Quantum bond vibrations in the dianion of tetramethyleneethane, C₆H₈²⁻

In a Su–Schrieffer–Heeger model without Coulomb terms, 8 π electrons in all, each of spin ½, move on 6 carbon atoms, bonded along 1–2–3, 2–4–5, 4–6. The one-electron matrix h has −t on each of the 5 bonds, and each t is the coordinate of its own untruncated oscillator, with the potential (t − 1)²/κ and the quantum ω. In units of an unstrained bond's hopping, κ = 0.4 and ω = 0.2. Enclose the ground energy E, counted from the free oscillators' zero-point energy.

Bounds are rounded outwards (lower ones down, upper ones up), and both terms of a bond's energy are rounded so as to lower it. The tables' gaps come from the printed numbers.

At t = 1, det(x + h) = x²(x − 1)(x + 1)(x − 2)(x + 2). The occupied Hückel levels are −2.000, −1.000, 0, 0, which give −6.000. A Lewis structure that doubles 2–3, 4–6, at t = 1.4, gives E ≤ −2·2.4 = −4.8.

At any geometry the electrons' energy is at least −tr|X| + 2μ, with X = h − μ, and tr|X| ≤ tr(A + XA⁻¹X)/2 for every matrix A > 0. That is quadratic in the t's, so H lies above a set of softened harmonic oscillators. For μ = 0 and a diagonal A, each atom adds −A/2. A bond gains −ct², with c the mean of 1/A on its two atoms, and its ground energy is −c/(1 − κc) + (ω/2)(√(1 − κc) − 1).
A = 1.7, as in McClelland's bound, gives E ≥ −6·0.85 − 5(0.7693 + 0.0126) = −9.0095. Better, take A = 1.3 on the four atoms with one bond and 2.2 on the two atoms with three bonds:
four bonds of type 1–3: c = 175/286, 1 − κc = 108/143, energy −0.8102 − 0.0131
one bond of type 3–3: c = 5/11, 1 − κc = 9/11, energy −0.5556 − 0.0096
So E ≥ −(4·1.3 + 2·2.2)/2 − 4·0.8233 − 1·0.5652 = −8.6584.

From above, relaxing the bonds to t = 1 + κp, with p the bond order, moves the levels to −2.44, −1.32, 0, 0, at an elastic cost of 0.765. From the unrounded levels, that determinant gives E ≤ −6.760, and mixing in states with one phonon and one electron–hole pair gives E ≤ −6.784 (10 ms). The unrounded levels' HOMO–LUMO gap goes from 1.000 to 1.322. The tables give upper minus lower bound relative to the upper bound's gain over Hückel, here 0.784. The choice A = |X|, with μ at the Fermi level, makes the inequality exact at one geometry. At the relaxed one its diagonal is 1.19, 2.05, 1.19, 2.05, 1.19, 1.19. The first two rows are worked above, and each later bound is a separate certificate with a full matrix A.
A | E ≥ | gap
a number | −9.0095 | 284%
by number of bonds | −8.6584 | 239%
|X| with every t ≈ 1.24 | −6.873 | 11%
|X| at the relaxed geometry | −6.855 | 9.1%
optimized (30 ms) | −6.854 | 8.9%

At the relaxed geometry the comparison potential touches the true one and is convex, so for classical nuclei that geometry is the global minimum (to 10⁻⁶ in energy). The optimized A leaves frequencies of 0.77, 0.77, 0.80, 0.84, 0.90 times ω. Against the determinant it loses 0.094, 1.4% of that in the potential's minimum and 98.6% in zero-point energy, while the phonon admixture gains 0.024. Uncertified:
bonds | Hückel p | relaxed t | mean t in the lower bound
1–2, 2–3, 4–5, 4–6 | 0.67 | 1.27 | 1.27
2–4 | 0.33 | 1.12 | 1.12

one change | range of relaxed t | E ≥, relaxed A | E ≥, optimized A | E ≤ | gap
ω = 0.03 | as above | −6.775 | −6.775 | −6.764 | 1.4%
ω = 0.3 | as above | −6.903 | −6.900 | −6.795 | 13%
ω = 0.5 | as above | −6.997 | −6.989 | −6.813 | 22%
ω = 1 | as above | −7.234 | −7.204 | −6.848 | 42%
κ = 0.1 | 1.03 to 1.07 | −6.216 | −6.216 | −6.196 | 10%
κ = 0.2 | 1.06 to 1.13 | −6.430 | −6.430 | −6.392 | 9.7%
κ = 0.3 | 1.09 to 1.20 | −6.643 | −6.642 | −6.588 | 9.2%
κ = 1.2 | 1.29 to 1.82 | −8.539 | −8.529 | −8.354 | 7.4%
κ = 1.5 | 1.34 to 2.03 | −9.176 | −9.155 | −8.945 | 7.1%